Two-electron density-matrix bounds for H₃SiSeH with Si–Se at 3.9 Å, (8e, 8o)

The model geometry is Cs, with these bond lengths in Å: Si–Se 2.29; Si–H1, Si–H3 1.49; Si–H2 1.49; Se–H4 1.47. Angles: H2–Si–Se 105°, H1–Si–Se 112°, H4–Se–Si 93°. Dihedrals: H1–Si–Se–H4 61°, H2–Si–Se–H4 180°. From there Si–Se is set to 3.9 Å, the pieces moving rigidly. H is the Coulomb Hamiltonian of 8 electrons in the 8 natural orbitals of a ¹A′ CASSCF/def2-SVP solution, with 22 inner orbitals (16 a′, 6 a″) kept full. This finite model is defined by its integrals in double precision, and its lower bounds say nothing about the continuum.

Orbitals (Cs labels; main atomic weights):
1 (a′): σ(Si–H); Si 3s 51%, H1/H3 1s 31%
2 (a′): σ(Si–H2); Si 3p 41%, H2 1s 39%
3 (a″): σ(Si–H1, Si–H3); H1/H3 1s 58%, Si 3p 41%
4 (a′): σ(Si–Se); Se 4p 56%, Si 3p 35%
5 (a′): σ*(Si–Se); Se 4p 44%, Si 3p 43%
6 (a′): σ*(Si–H); Si 3s 33%, H1/H3 1s 31%, H2 1s 17%
7 (a″): σ*(Si–H1, Si–H3); Si 3p 54%, H1/H3 1s 41%
8 (a′): σ*(Si–H2); Si 3p 54%, H2 1s 27%

The determinant Φ with occupations |22220000⟩ lies at −2690.5818 hartree. E is H's lowest singlet eigenvalue, in millihartree (mEh) from there, and −E will be called the correlation energy. How closely does each positivity condition bound E, and what does it forbid?

Energy bounds are rounded outwards (lower ones down, upper ones up). The gaps and percentages that follow come from the printed numbers, and are rounded down where marked ≥.

⟨H⟩ is linear in the one- and two-electron density matrices (the moments), so its minimum under conditions that every state obeys is a lower bound, here certified in interval arithmetic. The minimizing moments are called the optimum. With annihilators a, occupations n = a†a and their total N, ⟨B†B⟩ ≥ 0 for any linear combination B of monomials aa (D), a†a† (Q) or a†a (G). For aaa (T1) or a†aa (T2), the three-electron terms cancel in ⟨B†B + BB†⟩ ≥ 0. The moments are spin-invariant, and obey the sum rules ⟨X(N − 8)⟩ = ⟨XS_z⟩ = 0 for X = 1 or a†a. So the 8 electrons form 10 singlet and 18 triplet pairs, as do the 8 holes. The 616 distinct moments fill blocks of these sizes.
operators | A′ | A″
D, Q, spin 0 | 24 | 12
D, Q, spin 1 | 16 | 12
G, spin 0 | 40 | 24
G, spin 1 | 40 | 24
T1, spin 1/2 | 94 | 74
T1, spin 3/2 | 26 | 30
T2, spin 1/2 | 288 | 224
T2, spin 3/2 | 120 | 104

H couples Φ by V = 124 mEh to a function with occupations |22202000⟩ that lies Δ = 156 above it, so those two alone reach about Δ/2 − √(V² + Δ²/4) = −68. Full CI (924 ¹A′ functions) gives a state Ψ with the leading weights |22220000⟩ 0.745, |22202000⟩ 0.222, |11220101⟩ 0.0027, |12120110⟩ 0.0026, |22020020⟩ 0.0023, |20220002⟩ 0.0022 and occupations 1.985, 1.975, 1.975, 1.539, 0.463, 0.025, 0.019, 0.018. Ψ proves E ≤ −113.2083 and is numerically exact, so a lower bound's gap to that is its own slack. Among cheaper upper bounds, CISD (87 functions) gives −101.9, CISDT (299 functions) gives −103.1 and CISDTQ (625 functions) gives −112.98.

In the ladder, Pauli caps each spin orbital at one electron. An eigenvalue is the least value of a condition's mean square over B with coefficients of norm 1, and the last column has those below −10⁻⁵ of the next two conditions, at each optimum.
conditions | E ≥ | gap | gap over −E | seconds | eigenvalues
D | −2491 | 2377.7917 | 2100% | 0.09 | Q −2.8, G −11
D+Pauli | −1644 | 1530.7917 | 1352% | 0.1 | Q −1.0, G −4.0
DQ | −195.6 | 82.3917 | 73% | 0.1 | G −0.57, T1 −0.15
DG | −129.15 | 15.9417 | 14% | 0.2 | Q −0.071, T1 −0.070
DQG | −124.05 | 10.8417 | 9.6% | 0.2 | T1 −0.0098, T2 −0.016
DQG+T1 | −115.73 | 2.5217 | 2.2% | 0.5 | T2 −0.0025
DQG+T2 | −113.3517 | 0.1434 | 0.13% | 3.5 | T1 −0.00001
DQG+T1+T2 | −113.3514 | 0.1431 | 0.13% | 3.7 | –

D alone lets orbital 1 [σ(Si–H)] hold 3.79 electrons, and Pauli closes 36% of the D gap.

The D+Pauli optimum violates Q, for example on orbital 1 [σ(Si–H)]. For B = a†₁↑a†₁↓, B†B = (1−n₁↑)(1−n₁↓) = 1 − n₁↑ − n₁↓ + n₁↑n₁↓ has the mean 0.002 in Ψ, but −0.612 in that optimum. In all, Q closes 95% of the D+Pauli gap. Imposing this inequality alone gives E ≥ −1634, or 0.7% of the gain from Q.

The DQ optimum violates G, for example on orbitals 2 [σ(Si–H2)], 4 [σ(Si–Se)], 5 [σ*(Si–Se)] and 8 [σ*(Si–H2)]. Take B₁ = a†₅↑a₄↑, B₂ = a†₄↓a₅↓ and B₃ = a†₂↑a₈↑.
rounded mean of | Ψ | DQ
B₁†B₁ = n₄↑(1−n₅↑) = n₄↑ − n₄↑n₅↑ | 0.768 | 0.748
B₂†B₂ = (1−n₄↓)n₅↓ = n₅↓ − n₄↓n₅↓ | 0.229 | 0.246
B₃†B₃ = (1−n₂↑)n₈↑ = n₈↑ − n₂↑n₈↑ | 0.006 | 0.021
B₁†B₂ = a†₄↑a₅↑a†₄↓a₅↓ = a†₄↑a†₄↓a₅↓a₅↑ | −0.418 | −0.393
B₁†B₃ = a†₄↑a₅↑a†₂↑a₈↑ = −a†₂↑a†₄↑a₈↑a₅↑ | −0.001 | −0.128
B₂†B₃ = a†₅↓a₄↓a†₂↑a₈↑ = −a†₂↑a†₅↓a₈↑a₄↓ | 0.001 | −0.041
For B = B₁ + 2B₂ + 2B₃, the last column gives ⟨B†B⟩ = 0.748 + 4×0.246 + 4×0.021 − 4×0.393 − 4×0.128 − 8×0.041 = −0.596, against 0.040 in Ψ. In all, G closes 87% of the DQ gap. Imposing this 3×3 block alone gives E ≥ −192.2, or 4.8% of the gain from G. All of G on these 4 orbitals gives E ≥ −186.9, or 12% of that gain.

The DG optimum violates Q, for example on orbitals 2 [σ(Si–H2)], 4 [σ(Si–Se)] and 5 [σ*(Si–Se)]. Take B₁ = a†₅↑a†₅↓, B₂ = a†₄↑a†₄↓ and B₃ = a†₂↑a†₂↓.
rounded mean of | Ψ | DG
B₁†B₁ = (1−n₅↑)(1−n₅↓) = 1 − n₅↑ − n₅↓ + n₅↑n₅↓ | 0.766 | 0.753
B₂†B₂ = (1−n₄↑)(1−n₄↓) = 1 − n₄↑ − n₄↓ + n₄↑n₄↓ | 0.229 | 0.212
B₃†B₃ = (1−n₂↑)(1−n₂↓) = 1 − n₂↑ − n₂↓ + n₂↑n₂↓ | 0.007 | 0.007
B₁†B₂ = a₅↓a₅↑a†₄↑a†₄↓ = a†₄↑a†₄↓a₅↓a₅↑ | −0.418 | −0.410
B₁†B₃ = a₅↓a₅↑a†₂↑a†₂↓ = a†₂↑a†₂↓a₅↓a₅↑ | −0.005 | −0.024
B₂†B₃ = a₄↓a₄↑a†₂↑a†₂↓ = a†₂↑a†₂↓a₄↓a₄↑ | 0.003 | −0.030
For B = B₁ + 2B₂ + 2B₃, the last column gives ⟨B†B⟩ = 0.753 + 4×0.212 + 4×0.007 − 4×0.410 − 4×0.024 − 8×0.030 = −0.347, against 0.042 in Ψ. In all, Q closes 32% of the DG gap. Imposing this 3×3 block alone gives E ≥ −128.96, or 3.7% of the gain from Q. All of Q on these 3 orbitals gives E ≥ −128.36, or 15% of that gain.

The DQG optimum violates T1, for example on orbitals 1 [σ(Si–H)], 4 [σ(Si–Se)], 5 [σ*(Si–Se)] and 6 [σ*(Si–H)]. Take B₁ = a₆↓a₄↑a₁↑ and B₂ = a₅↓a₄↑a₁↑ (braces are anticommutators).
rounded mean of | Ψ | DQG
{B₁†, B₁} = n₁↑n₄↑n₆↓ + (1−n₁↑)(1−n₄↑)(1−n₆↓) = 1 − n₁↑ − n₄↑ − n₆↓ + n₁↑n₄↑ + n₁↑n₆↓ + n₄↑n₆↓ | 0.0079 | 0.0044
{B₂†, B₂} = n₁↑n₄↑n₅↓ + (1−n₁↑)(1−n₄↑)(1−n₅↓) | 0.0017 | 0.0026
{B₁†, B₂} = [n₁↑n₄↑ − (1−n₁↑)(1−n₄↑)]a†₆↓a₅↓ = −(1 − n₁↑ − n₄↑)a†₆↓a₅↓ | −0.0029 | −0.0060
In the last column the cross term's size exceeds the Cauchy–Schwarz limit √(0.0044×0.0026) = 0.0034. For B = B₁ + B₂, ⟨B†B + BB†⟩ = 0.0044 + 0.0026 − 2×0.0060 = −0.0050, against 0.0038 in Ψ. In all, T1 closes 77% of the DQG gap. Imposing this 2×2 block alone gives E ≥ −123.97, or 1.0% of the gain from T1. All of T1 on these 4 orbitals gives E ≥ −123.28, or 9.3% of that gain.

The DQG optimum violates T2, for example on orbitals 1 [σ(Si–H)], 5 [σ*(Si–Se)] and 6 [σ*(Si–H)]. Take B₁ = a†₅↓a₅↑a₁↓ and B₂ = a†₅↓a₆↑a₁↓.
rounded mean of | Ψ | DQG
{B₁†, B₁} = n₁↓n₅↑(1−n₅↓) + (1−n₁↓)(1−n₅↑)n₅↓ = n₅↓ + n₁↓n₅↑ − n₁↓n₅↓ − n₅↑n₅↓ | 0.0024 | 0.0043
{B₂†, B₂} = n₁↓(1−n₅↓)n₆↑ + (1−n₁↓)n₅↓(1−n₆↑) | 0.0085 | 0.0040
{B₁†, B₂} = [n₁↓(1−n₅↓) − (1−n₁↓)n₅↓]a†₅↑a₆↑ = (n₁↓ − n₅↓)a†₅↑a₆↑ | −0.0025 | −0.0078
In the last column the cross term's size exceeds the Cauchy–Schwarz limit √(0.0043×0.0040) = 0.0041. For B = B₁ + B₂, ⟨B†B + BB†⟩ = 0.0043 + 0.0040 − 2×0.0078 = −0.0073, against 0.0059 in Ψ. In all, T2 closes 99% of the DQG gap. Imposing this 2×2 block alone gives E ≥ −123.94, or 1.0% of the gain from T2. All of T2 on these 3 orbitals gives E ≥ −123.77, or 2.6% of that gain.

The DQG+T1 optimum violates T2, for example on orbitals 5 [σ*(Si–Se)], 6 [σ*(Si–H)], 7 [σ*(Si–H1, Si–H3)] and 8 [σ*(Si–H2)]. Take B₁ = a†₆↓a₆↑a₅↑, B₂ = a†₈↓a₈↑a₅↑ and B₃ = a†₇↓a₇↑a₅↑.
rounded mean of | Ψ | DQG+T1
{B₁†, B₁} = n₅↑n₆↑(1−n₆↓) + (1−n₅↑)(1−n₆↑)n₆↓ = n₆↓ + n₅↑n₆↑ − n₅↑n₆↓ − n₆↑n₆↓ | 0.00652 | 0.00529
{B₂†, B₂} = n₅↑n₈↑(1−n₈↓) + (1−n₅↑)(1−n₈↑)n₈↓ | 0.00453 | 0.00404
{B₃†, B₃} = n₅↑n₇↑(1−n₇↓) + (1−n₅↑)(1−n₇↑)n₇↓ | 0.00441 | 0.00391
{B₁†, B₂} = [n₅↑ + (1−n₅↑)]a†₆↑a†₈↓a₈↑a₆↓ = a†₆↑a†₈↓a₈↑a₆↓ | −0.00318 | −0.00278
{B₁†, B₃} = [n₅↑ + (1−n₅↑)]a†₆↑a†₇↓a₇↑a₆↓ = a†₆↑a†₇↓a₇↑a₆↓ | −0.00306 | −0.00267
{B₂†, B₃} = [n₅↑ + (1−n₅↑)]a†₇↓a†₈↑a₈↓a₇↑ = a†₇↓a†₈↑a₈↓a₇↑ | −0.00115 | −0.00128
For B = B₁ + B₂ + B₃, the last column gives ⟨B†B + BB†⟩ = 0.00529 + 0.00404 + 0.00391 − 2×0.00278 − 2×0.00267 − 2×0.00128 = −0.00022, against 0.00068 in Ψ. In all, T2 closes 94% of the DQG+T1 gap. Imposing this 3×3 block alone gains next to nothing. All of T2 on these 4 orbitals gains next to nothing.

The optima's moments, here and above, are uncertified. In this selection, n with no arrow counts both spins, and S is an orbital's spin.
rounded mean of | Ψ | DQG+T1+T2 | DQG+T1 | DQG | DQ
n₁ | 1.985 | 1.985 | 1.984 | 1.976 | 1.949
n₂, n₃ | 1.975 | 1.975 | 1.972 | 1.972 | 1.936
n₄ | 1.539 | 1.539 | 1.541 | 1.544 | 1.509
n₅ | 0.463 | 0.463 | 0.465 | 0.460 | 0.505
n₆ | 0.025 | 0.026 | 0.026 | 0.029 | 0.064
n₇ | 0.019 | 0.019 | 0.019 | 0.024 | 0.051
n₈ | 0.018 | 0.019 | 0.019 | 0.024 | 0.051
a†₅↑a†₅↓a₄↓a₄↑ | −0.418 | −0.418 | −0.417 | −0.417 | −0.393
a†₇↑a†₇↓a₃↓a₃↑ | −0.055 | −0.056 | −0.057 | −0.065 | −0.128
a†₈↑a†₈↓a₂↓a₂↑ | −0.054 | −0.054 | −0.056 | −0.063 | −0.125
S₆·S₈ | −0.005 | −0.005 | −0.004 | −0.001 | 0.004
S₆·S₇ | −0.005 | −0.005 | −0.004 | −0.001 | 0.005

So −113.3514 ≤ E ≤ −113.2083. CISD provably holds at least 101.9/124.05 ≥ 82.1% of the correlation energy by DQG, and 101.9/113.3514 ≥ 89.8% by DQG+T1+T2.